Lower bounds from smaller clusters, for charges (+4, −1, −1, −2) of masses (∞, 5, 1, 1) in a plane

Four point charges move in a continuous plane, with H = Σ pᵢ²/2mᵢ + Σᵢ<ⱼ qᵢqⱼ/rᵢⱼ and ħ = 1. Particles 1 to 4 have charges +4, −1, −1, −2 and masses ∞, 5, 1, 1. E is the bottom of the spectrum. Labels such as 12 name groups of particles. Bound E by splitting H.

Bounds are rounded outwards (lower ones down, upper ones up). Gaps, and percentages of them, come from the printed numbers.

If H is split into pieces, E is at least the sum of their ground energies. An attraction −g/r with kinetic energy νk²/2, where the momentum k is conjugate to the separation, has the ground energy −2g²/ν. An isolated pair has ν = 1/mᵢ + 1/mⱼ:
attracting pairs | g | ν | energy alone
12 | 4 | 0.2 | −160
13 | 4 | 1 | −32
14 | 8 | 1 | −128

Drop the repulsions (23, 24, 34) and divide each particle's kinetic energy equally among its attractions. Rounded down, the pairs get ν₁₂ = 0.2; ν₁₃ = ν₁₄ = 1, so E ≥ −2[16/0.2 + 16/1 + 64/1] = −320.00. Letting each k mix in the other particles' momenta was found to gain under 2%.

A triple can also keep part of a repulsion. Each takes a positive part of the kinetic form, which fixes its three ν (rounded here, with their shares of the isolated values; the rest of each is spent in triples that lack that pair). Its energy is at least inf (hφ)/φ for its Hamiltonian h and any φ > 0 (Barta). Here log φ is a polynomial of 255 terms in compactified distances, and Bernstein expansions verify the infimum. With optimized shares:
123: potential −0.6/r₁₂ − 1.28/r₁₃ + 1/r₂₃, with ν₁₂ = 0.03053 (15%), ν₁₃ = 0.24544 (25%), ν₂₃ = 0.26094 (22%). Its pair 12 alone would have −23.58, and the triple is above −24.542.
124: potential −3.4/r₁₂ − 6.08/r₁₄ + 2/r₂₄, with ν₁₂ = 0.1694 (85%), ν₁₄ = 0.7242 (72%), ν₂₄ = 0.8840 (74%). Its pair 12 alone would have −136.5, and the triple is above −190.754.
134: potential −2.72/r₁₃ − 1.92/r₁₄ + 2/r₃₄, with ν₁₃ = 0.7513 (75%), ν₁₄ = 0.2756 (28%), ν₃₄ = 0.9292 (46%). Its pair 14 alone would have −26.75, and the triple is above −29.765.
So E ≥ −24.542 − 190.754 − 29.765 ≥ −245.07.

From above, 200 correlated Gaussians give E ≤ −243.45, in ball arithmetic. Relative to that energy:
pieces | E ≥ | gap | seconds
pairs, equal shares | −320.00 | 31% | –
triples | −245.07 | 0.67% | 69
Thus −245.07 ≤ E ≤ −243.45, from the row for triples. Triples close 98% of the gap that pairs leave.

The rest is uncertified. The triples' own trial energies add up to −243.96, so up to about 69% of their gap comes from bounding them, and the rest from the splitting. With the repulsions dropped, the best triples would give about −320. In the Gaussian state the repulsion is 6.21 (23), 42.6 (24) and 10.7 (34), or 78% of the pairs' gap of 76.55. Each triple's mean in that state exceeds its bound. The last column is the loss, relative to |E|, of the best splitting without that triple and its copies.
triple | mean | excess, over all copies | loss without it
123 | −24.261 | 0.281 | 3.5%
124 | −190.052 | 0.702 | 19%
134 | −29.143 | 0.622 | 6.1%

The relaxations' optimal ⟨1/r⟩, beside the Gaussian state's:
pairs | coupling | triples' optimum | Gaussians
12 | −4 | 77 | 77.2
13 | −4 | 6.8 | 6.52
14 | −8 | 26 | 26.4
23 | +1 | 6.2 | 6.21
24 | +2 | 21 | 21.3
34 | +2 | 5.2 | 5.33